Binary alloy on the spinel cation lattice, with V₁, V₂, ε_A and ε_B

The infinite spinel cation lattice has sites (1,1,−3), (3,−1,−1) of type A and (0,0,0), (2,2,0), (2,0,2), (0,2,2) of type B, repeated with periods (4,4,0), (4,0,4) and (0,4,4), with metric R² = x² + y² + z². Each site has an occupation n = 0 or 1, and H = Σ V nᵢnⱼ, counting each pair once, with couplings labelled by symmetry class. A solute atom also costs ε_A on type A and ε_B on type B. A solute atom has n = 1, and a host atom n = 0.

class | R² | example | pairs per site
1 | 8 | (0,0,0) to (2,2,0), B–B | 2
2 | 11 | (−3,1,1) to (0,0,0), A–B | 4

Bound the least energy per site E₀ at each concentration θ from 0 to 1, for (V₁, V₂, ε_A, ε_B) = (3, 1, 0, 0), (5, −4, 2, 0), (5, −1, 0, 2) and (8, 4, 1, 0).

With spatial averages θ = ⟨n⟩ and P = ⟨nᵢnⱼ⟩, the energy per site is E = 2V₁P₁ + 4V₂P₂ + (1/3)ε_A θ_A + (2/3)ε_B θ_B. An inequality that holds in every state of a small cluster can be averaged over all the cluster's symmetry images. That makes it a linear constraint on these moments in any configuration, periodic or not. Below, a, b, c, … are the values on a cluster's sites, in order, and brackets give the classes of their pairs. Coexisting domains of two structures attain the chord between their points (θ, E). Kanamori's method proves a chord to be E₀ by writing E minus the chord as a sum of nonnegative terms. Overall θ = (θ_A + 2θ_B)/3.

For (3, 1, 0, 0), E = 6P₁ + 4P₂. A search of periodic cells suggests these structures, with moments (θ_A, θ_B, P₁, P₂):
I: the pure host; (0, 0, 0, 0); θ = 0, E = 0
II: solute atoms on type A and host atoms on type B; (1, 0, 0, 0); θ = 1/3, E = 0
III: solute atoms only where x − y + z ≡ 3, 4, 5 mod 8 (6-site cell, space group R-3m); (1, 1/4, 0, 1/4); θ = 1/2, E = 1
IV: host atoms only where x ≡ 2 mod 4 (6-site cell, space group Imma); (1, 1/2, 1/6, 1/2); θ = 2/3, E = 3
V: host atoms only where x + y + z ≡ 0 mod 8 (6-site cell, space group R-3m); (1, 3/4, 1/2, 3/4); θ = 5/6, E = 6
VI: the pure solute; (1, 1, 1, 1); θ = 1, E = 10

Chord I–II is exact, as E = 6P₁ + 4P₂ ≥ 0.
On the triangle a (0,0,0), b (−3,1,1), c (0,2,2) [types BAB; ac in class 1; ab, bc in 2], the integer N = a+b+c has ⟨N⟩ = θ_A + 2θ_B and ⟨N²⟩ = θ_A + 2θ_B + 2P₁ + 4P₂, so (N−1)(N−2) ≥ 0 gives L₁ = 1 − θ_A − 2θ_B + P₁ + 2P₂ ≥ 0.
Chord II–III is exact, as E − (6θ − 2) = 2L₁ + 4P₁ ≥ 0.
On (0,0,0), (−3,1,1) [types BA; in class 2], L₂ = ⟨(1−a)(1−b)⟩ = 1 − θ_A − θ_B + P₂ ≥ 0.
On the regular tetrahedron a (0,0,0), b (2,2,0), c (2,0,2), d (0,2,2) [types BBBB; all pairs in class 1], N = a+b+c+d has ⟨N⟩ = 4θ_B and ⟨N²⟩ = 4θ_B + 12P₁, so (N−1)(N−2) ≥ 0 gives L₃ = 1 − 4θ_B + 6P₁ ≥ 0.
Chord III–IV is exact, as E − (12θ − 5) = 4L₂ + L₃ ≥ 0.
On the sites of L₃, N = a+b+c+d has ⟨N⟩ = 4θ_B and ⟨N²⟩ = 4θ_B + 12P₁, so (N−2)(N−3) ≥ 0 gives L₄ = 3 − 8θ_B + 6P₁ ≥ 0.
Chord IV–V is exact, as E − (18θ − 9) = 4L₂ + L₄ + 2(1 − θ_A) ≥ 0.
On (0,0,0), (2,2,0) [types BB; in class 1], L₅ = ⟨(1−a)(1−b)⟩ = 1 − 2θ_B + P₁ ≥ 0.
Chord V–VI is exact, as E − (24θ − 14) = 4L₂ + 6L₅ + 4(1 − θ_A) ≥ 0.

The formation energies E − 10θ are −10/3 (II), −4 (III), −11/3 (IV) and −7/3 (V). A linear program at fixed θ also bounds E₀, starting from the range that the one-site moments leave each term alone (Fréchet's inequalities). The table gives its bound at the θ of II, III, IV and V as larger clusters are admitted, and the worst gap there, relative to the 3/2 by which III beats a random arrangement with the same θ, which has E = 5/2.

θ | 1/3 | 1/2 | 2/3 | 5/6 | gap
each term alone (Fréchet) | 0 | 0 | 2 | 6 | 67%
plus L on ≤ 3 sites | 0 | 1 | 2 | 6 | 67%
plus L on ≤ 4 sites | 0 | 1 | 3 | 6 | 0

For (5, −4, 2, 0), E = (2/3)θ_A + 10P₁ − 16P₂. The candidates are:
I: θ = 0, E = 0
IV: θ = 2/3, E = −17/3
V: θ = 5/6, E = −19/3
VI: θ = 1, E = −16/3

On the sites of L₂, L₆ = ⟨a(1−b)⟩ = θ_B − P₂ ≥ 0.
On the tetrahedron a (3,−1,−1), b (0,0,0), c (2,2,0), d (2,0,2) [types ABBB; bc, bd, cd in 1; ab, ac, ad in 2], N = b+c+d−a has ⟨N⟩ = −θ_A + 3θ_B and ⟨N²⟩ = θ_A + 3θ_B + 6P₁ − 6P₂, so N(N−1) ≥ 0 gives L₇ = θ_A + 3P₁ − 3P₂ ≥ 0.
On a (3,−1,−1), b (−1,3,−1), c (0,0,0), d (2,2,0), e (2,0,2), f (0,2,2), g (−1,−1,3) [types AABBBBA], add these lines, whose means follow the arrows:
  a + b + g → 3θ_A
  c → θ_B
  cd + ce + cf + de + df + ef → 6P₁
  −(ac + ad + ae + bc + bd + bf + cg + eg + fg) → −9P₂
Over 2⁷ states the least sum is 0, so L₈ = 3θ_A + θ_B + 6P₁ − 9P₂ ≥ 0.
Chord I–IV is exact, as E + (17/2)θ = (11/2)L₆ + 3L₇ + (1/6)L₈ ≥ 0.
Chord IV–V is exact, as E − (−4θ − 3) = L₄ + 10L₆ + (2/3)L₈ ≥ 0.
Chord V–VI is exact, as E − (6θ − 34/3) = 10L₅ + 16L₆ + (4/3)(1 − θ_A) ≥ 0.
The formation energies E + (16/3)θ are −19/9 (IV) and −17/9 (V). At θ = 2/3 the linear program's bound, with Fréchet's inequalities always kept, drops from −17/3 to −52/9 without L₈. No other single L matters there.

For (5, −1, 0, 2), E = (4/3)θ_B + 10P₁ − 4P₂. The candidates are:
I: θ = 0, E = 0
VII: solute atoms only at (2,0,−6), (3,3,−5), (1,1,−3), (0,6,−2), (3,−1,−1), (−1,3,−1), (6,−2,0), (0,0,0), (−6,2,0), (1,−3,1), (−3,1,1), (5,1,1), (1,5,1), (0,−6,2), (3,−5,3), (−1,−1,3), (−5,3,3), (1,1,5), (−2,0,6), with periods (8,−4,4), (4,8,−4), (−4,4,8) (42-site cell, space group R-3); (6/7, 1/4, 0, 1/4); θ = 19/42, E = −2/3
III: θ = 1/2, E = −2/3
IV: θ = 2/3, E = 1/3
V: θ = 5/6, E = 3
VI: θ = 1, E = 22/3

On a (2,−2,−4), b (4,0,−4), c (1,1,−3), d (2,−4,−2), e (0,−2,−2), f (6,0,−2), g (4,2,−2), k (3,−1,−1), l (4,−4,0), m (6,−2,0), o (0,0,0), p (2,2,0), r (1,−3,1), s (5,1,1), t (4,−2,2), u (2,0,2), v (0,2,2) [types BBABBBBABBBBAABBB], add:
  6k + c + r + s → 9θ_A
  4(e + g + t) + 2(a + b + d + f + l + m) → 24θ_B
  3(op + ou + ov + pu + pv + uv) + 2(ab + ad + ae + bf + bg + de + dl + eo + fg + fm + gp + lm + lt + mt + tu) → 48P₁
  −(co + cp + or + ps + ru + su) − 2(ac + ak + bc + bk + ce + cg + dk + dr + ek + er + fk + fs + gk + gs + kl + km + ko + kp + kt + ku + lr + ms + rt + st) → −54P₂
  cu + os + pr − (cv + rv + sv) → 0, in a further class 5, with R² = 27
Over 2¹⁷ states the least sum is 0, so L₉ = 3θ_A + 8θ_B + 16P₁ − 18P₂ ≥ 0.
Chord I–VII is not proved: E − (−(28/19)θ − 2/171) = (2/171)L₃ + (20/19)L₆ + (28/171)L₉ + (1250/171)P₁ ≥ 0 falls 2/171 short, at moments (5/6, 1/4, 0, 1/4) for which no structure was found.
Chord VII–III is exact, as E + 2/3 = (2/3)L₃ + 4L₆ + 6P₁ ≥ 0.
Chord III–IV is exact, as E − (6θ − 11/3) = (5/3)L₃ + 4L₆ + 2(1 − θ_A) ≥ 0.
Chord IV–V is exact, as E − (16θ − 31/3) = (5/3)L₄ + 4L₆ + (16/3)(1 − θ_A) ≥ 0.
Chord V–VI is exact, as E − (26θ − 56/3) = 10L₅ + 4L₆ + (26/3)(1 − θ_A) ≥ 0.
The formation energies E − (22/3)θ are −251/63 (VII), −13/3 (III), −41/9 (IV) and −28/9 (V).

For (8, 4, 1, 0), E = (1/3)θ_A + 16P₁ + 16P₂. The candidates are:
I: θ = 0, E = 0
VIII: solute atoms only where x − y − z ≡ 4 mod 8 (6-site cell, space group R-3m); (0, 1/4, 0, 0); θ = 1/6, E = 0
IX: solute atoms only at (1,1,−3), (6,0,−2), (−2,−2,0), (4,4,0), (−2,6,0), (4,−2,2), (0,2,2), (−5,3,3), (−2,0,6), with periods (8,−4,4), (4,8,−4), (−4,4,8) (42-site cell, space group R-3); (1/7, 1/4, 0, 0); θ = 3/14, E = 1/21
II: θ = 1/3, E = 1/3
III: θ = 1/2, E = 13/3
IV: θ = 2/3, E = 11
V: θ = 5/6, E = 61/3
VI: θ = 1, E = 97/3

Chord I–VIII is exact, as E = (1/3)θ_A + 16P₁ + 16P₂ ≥ 0.
Chord VIII–IX is exact, as E − (θ − 1/6) = (1/6)L₃ + 15P₁ + 16P₂ ≥ 0.
On the sites of L₉, add:
  −(c + r + s) − 6k → −9θ_A
  −2(a + b + d + e + f + g + l + m + t) − 3(o + p + u + v) → −30θ_B
  3(op + ou + ov + pu + pv + uv) + 2(ab + ad + ae + bf + bg + de + dl + eo + fg + fm + gp + lm + lt + mt + tu) → 48P₁
  2(ac + ak + bc + bk + ce + cg + dk + dr + ek + er + fk + fs + gk + gs + kl + km + ko + kp + kt + ku + lr + ms + rt + st) + co + cp + or + ps + ru + su → 54P₂
  cv + rv + sv − (cu + os + pr) → 0, in class 5
Over 2¹⁷ states the least sum is −9, so L₁₀ = 3 − 3θ_A − 10θ_B + 16P₁ + 18P₂ ≥ 0.
Chord IX–II is not proved: E − ((12/5)θ − 43/90) = (1/90)L₃ + (7/45)L₁₀ + (121/9)P₁ + (66/5)P₂ ≥ 0 falls 1/90 short, at moments (1/6, 1/4, 0, 0) for which no structure was found.
On the sites of L₇, N = a+b+c+d has ⟨N⟩ = θ_A + 3θ_B and ⟨N²⟩ = θ_A + 3θ_B + 6P₁ + 6P₂, so (N−1)(N−2) ≥ 0 gives L₁₁ = 1 − θ_A − 3θ_B + 3P₁ + 3P₂ ≥ 0.
Chord II–III is exact, as E − (24θ − 23/3) = 7L₁ + (2/3)L₁₁ + 7P₁ ≥ 0.
On a (3,−1,−1), b (−1,3,−1), c (0,0,0), d (2,2,0), e (2,0,2), f (0,2,2) [types AABBBB], add:
  −2(a + b) → −4θ_A
  −2(e + f) − 3(c + d) → −10θ_B
  cd + ce + cf + de + df + ef → 6P₁
  ac + ad + ae + bc + bd + bf → 6P₂
Over 2⁶ states the least sum is −5, so L₁₂ = 5 − 4θ_A − 10θ_B + 6P₁ + 6P₂ ≥ 0.
Chord III–IV is exact, as E − (40θ − 47/3) = 7L₂ + (7/6)L₃ + (3/2)L₁₂ ≥ 0.
Chord IV–V is exact, as E − (56θ − 79/3) = 16L₂ + (8/3)L₄ + (7/3)(1 − θ_A) ≥ 0.
Chord V–VI is exact, as E − (72θ − 119/3) = 16L₂ + 16L₅ + (23/3)(1 − θ_A) ≥ 0.
The formation energies E − (97/3)θ are −97/18 (VIII), −289/42 (IX), −94/9 (II), −71/6 (III), −95/9 (IV) and −119/18 (V).

The searches whose results were kept took 3 s.